The lowest energy per electron in the pair-hopping model on a two-dimensional net with hexagons and four sites per cell

Spin-½ electrons move on an infinite two-dimensional lattice with sites A, B, C and D in each cell. Each cell's bonds, with the far end's cell offset in brackets, are of four types:
  α: A–C, C–A(1,0)
  β: B–C, D–A(1,1)
  γ: B–D
  δ: A–C(0,1)
Coordination numbers are 4 for A and C, and 2 for B and D.

  H = Σ_bonds [−t T_ij − W P_ij] + Σ_sites U d_i,

with T_ij = Σ_σ (c†_iσ c_jσ + h.c.), n_i = n_i↑ + n_i↓, d_i = n_i↑ n_i↓ and P_ij = c†_i↑ c†_i↓ c_j↓ c_j↑ + h.c. Here t = 1, W = 1 and U = −2. What is the least x = x_c for which H + xN ≥ 0 at every electron number N? Then −x_c is the infimum of the energy per electron.

Bounds are rounded outwards (lower ones down, upper ones up), and Lanczos's values of Δ up. Percentages come from the printed bounds.

A lower bound on x_c. A pair of energy Δ shows that x_c ≥ −Δ/2. At wave vector k the one-electron levels solve ε⁴ − (6 + 2 cos k₁ + 2 cos k₂ + 2 cos(k₁ + k₂))ε² + 4 + 2 cos k₁ − 2 cos(k₁ + 2k₂) = 0. Apply 3 c†_A↑ c†_A↓ + c†_B↑ c†_B↓ + 3 c†_C↑ c†_C↓ + c†_D↑ c†_D↓, summed over the cells R with phase exp(ik·R) at k = (0, 0), to the empty lattice. Lanczos's recursion from this state has the diagonal elements −5.4, 27/1805, ≈0.022736, ≈−0.044917, ≈0.041926 and squared couplings 14.44, ≈10.658, ≈15.172, ≈9.7937. Numbers marked ≈ are rounded from exact fractions, which the later steps use. Two vectors give Δ ≤ −7.3584, and further ones −7.6855, −7.8047 and −7.8360.
A larger basis has every configuration, up to translation, that H reaches in a few steps from a pair within one site. With 96 of them, the lowest Δ is about −7.809 at k = (0, 0), −7.060 at (0, π/2), −5.893 at (0, π), −6.700 at (2π/3, −2π/3), −5.703 at (2π/3, 2π/3), −5.922 at (π, 0) and −6.284 at (π, π/2). At k = (0, 0) the proved bounds are:
steps | configurations | x_c is at least
1 | 16 | 3.6794
2 | 44 | 3.8437
3 | 96 | 3.9044
4 | 176 | 3.9192
6 | 408 | 3.9255
8 | 736 | 3.9260
One electron at k = (0, 0) has energy at most −3.4142, so x_c ≥ 3.4142, which is no better.

An upper bound. Spread the terms of one cell of H + xN over equivalent places in a cluster operator h, or in several (I, II, …). The whole is then a positive sum of symmetric copies of these, so if the empty state is lowest in each, it is an exact ground state. The table has the least x for which this was proved, with each type of term's total shared equally and with the shares optimized. In equal sharing, each of several clusters counts once for every symmetric copy that it has per cell. The equivalent sites are A ~ C and B ~ D. Sites are named by position, so B10 is site B of cell (1,0).
row | sites | bonds | equal weights | optimized | excess over 3.926 | seconds
(a) | B00 D00; B00 C00; A00 C01; A00 C00 | 1γ; 1β; 1δ; 1α | 5.773 | 4.920 | 25% | <0.1
(b) | B00 C00 D00; A00 C00 C01 | 1β 1γ; 1α 1δ | 5.482 | 4.606 | 17% | <0.1
(c) | A00 B00 C00 D00; A00 B00 C00 C01 | 1α 1β 1γ; 1α 1β 1δ | 5.171 | 4.562 | 16% | 0.1
(d) | A00 B00 C00 D00; A00 B01 C01 D01 | 1α 1β 1γ; 1β 1γ 1δ | 5.070 | 4.793 | 22% | 0.1
(e) | A00 B00 C00 D00 C01 | 1α 1β 1γ 1δ | 5.526 | 4.535 | 16% | <0.1
(f) | A00 A01 B01 C01 D01 | 1α 1β 1γ 1δ | 5.630 | 4.517 | 15% | 0.1
(g) | A00 B00 C00 D00 C01 A11 | 2α 2β 1γ 1δ | 4.608 | 4.446 | 13% | 0.2
(h) | A00 A01 B01 C01 D01 A11 | 2α 1β 1γ 1δ | 5.889 | 4.353 | 11% | 0.2
(i) | A00 B00 C00 D00 B01 C01 A11 | 2α 3β 1γ 1δ | 4.678 | 4.416 | 12% | 0.9
(j) | A00 A01 B01 C01 D01 A11 A12 | 2α 2β 1γ 1δ | 6.027 | 4.327 | 10% | 0.6
(k) | A00 B00 C00 D00 C01 A10 A11 C11 | 4α 2β 1γ 2δ | 4.387 | 4.308 | 9.7% | 2

Row (a), with sites numbered from 1 as listed, has bonds γ 12 in I, β 12 in II, δ 12 in III and α 12 in IV. At x = 4.93, take
  h on I = −T_12 − P_12 + 2(d_1 + d_2)/2 + 2.01(n_1 + n_2)/2.
  h on II = −2 T_12 − 2 P_12 + 0.941 d_2 − 6 d_1 + 0.515 n_2 + 7.85 n_1.
  h on III = −T_12 − P_12 − 1.647(d_1 + d_2)/2 + 3.115(n_1 + n_2)/2.
  h on IV = −2 T_12 − 2 P_12 − 3.294(d_1 + d_2)/2 + 6.23(n_1 + n_2)/2.
With 1, 2, … electrons the lowest levels are all positive: about 0.005, 0.01, 3.02, 6.02 on I; 0.005, 0.01, 8.01, 11.67 on II; 0.56, 0.005, 2.85, 4.58 on III; 1.12, 0.01, 5.70, 9.17 on IV. So x_c ≤ 4.93. The table's 4.920 has a separate certificate, not shown, with less rounded coefficients.

Row (b) has bonds β 12, γ 13 in I and α 12, δ 13 in II. At x = 4.61, take
  h on I = −2 T_12 − T_13 − 2 P_12 − P_13 + 0.938 d_2 − 3.462 d_1 − 0.538 d_3 + 0.559 n_2 + 7.985 n_1 + 1.235 n_3.
  h on II = −2 T_12 − T_13 − 2 P_12 − P_13 − 5.057 d_1 − 1.44 d_2 + 1.559 d_3 + 5.624 n_1 + 2.796 n_2 + 0.241 n_3.
The levels are all positive: about 0.001, 0.004, 1.15, 1.93, 10.82, 16.50 on I; 0.002, 0.005, 0.89, 2.57, 9.09, 12.38 on II. So x_c ≤ 4.61. The table's 4.606 has a separate certificate.

Row (g) has bonds α 13 56, β 23 46, γ 24, δ 15. At x = 4.45, take
  h = −2(T_13 + T_56)/2 − 2(T_23 + T_46)/2 − T_24 − T_15 − 2(P_13 + P_56)/2 − 2(P_23 + P_46)/2 − P_24 − P_15 − 4.5(d_1 + d_5)/2 + 0.5(d_3 + d_6)/2 − 4(d_2 + d_4)/2 + 6.207(n_1 + n_5)/2 + 2.693(n_3 + n_6)/2 + 8.9(n_2 + n_4)/2.
The levels are all positive: about 0.42, 0.004, 0.80, 1.04, 3.44, 4.61, 8.50, 10.82, 15.16, 17.94, 23.63, 27.60. So x_c ≤ 4.45. The table's 4.446 has a separate certificate.

Row (h) has bonds α 24 46, β 34, γ 35, δ 14. At x = 4.36, take
  h = −2(T_24 + T_46)/2 − 2 T_34 − T_35 − T_14 − 2(P_24 + P_46)/2 − 2 P_34 − P_35 − P_14 + 0.021 d_1 + 0.043(d_2 + d_6)/2 − 4.064 d_4 − 4.321 d_3 + 0.321 d_5 + 0.984 n_1 + 1.968(n_2 + n_6)/2 + 5.768 n_4 + 8.023 n_3 + 0.697 n_5.
The levels are all positive: about 0.33, 0.008, 0.59, 1.30, 2.36, 3.11, 4.30, 5.21, 9.94, 12.27, 21.57, 26.88. So x_c ≤ 4.36. The table's 4.353 has a separate certificate.

Row (k) is best, and equal weights reach only 4.387. Result: 3.926 ≤ x_c ≤ 4.308. So no larger complex can lie more than 0.382 per electron below the best of the trial states. The upper bound comes from row (k), by a separate certificate that is not shown.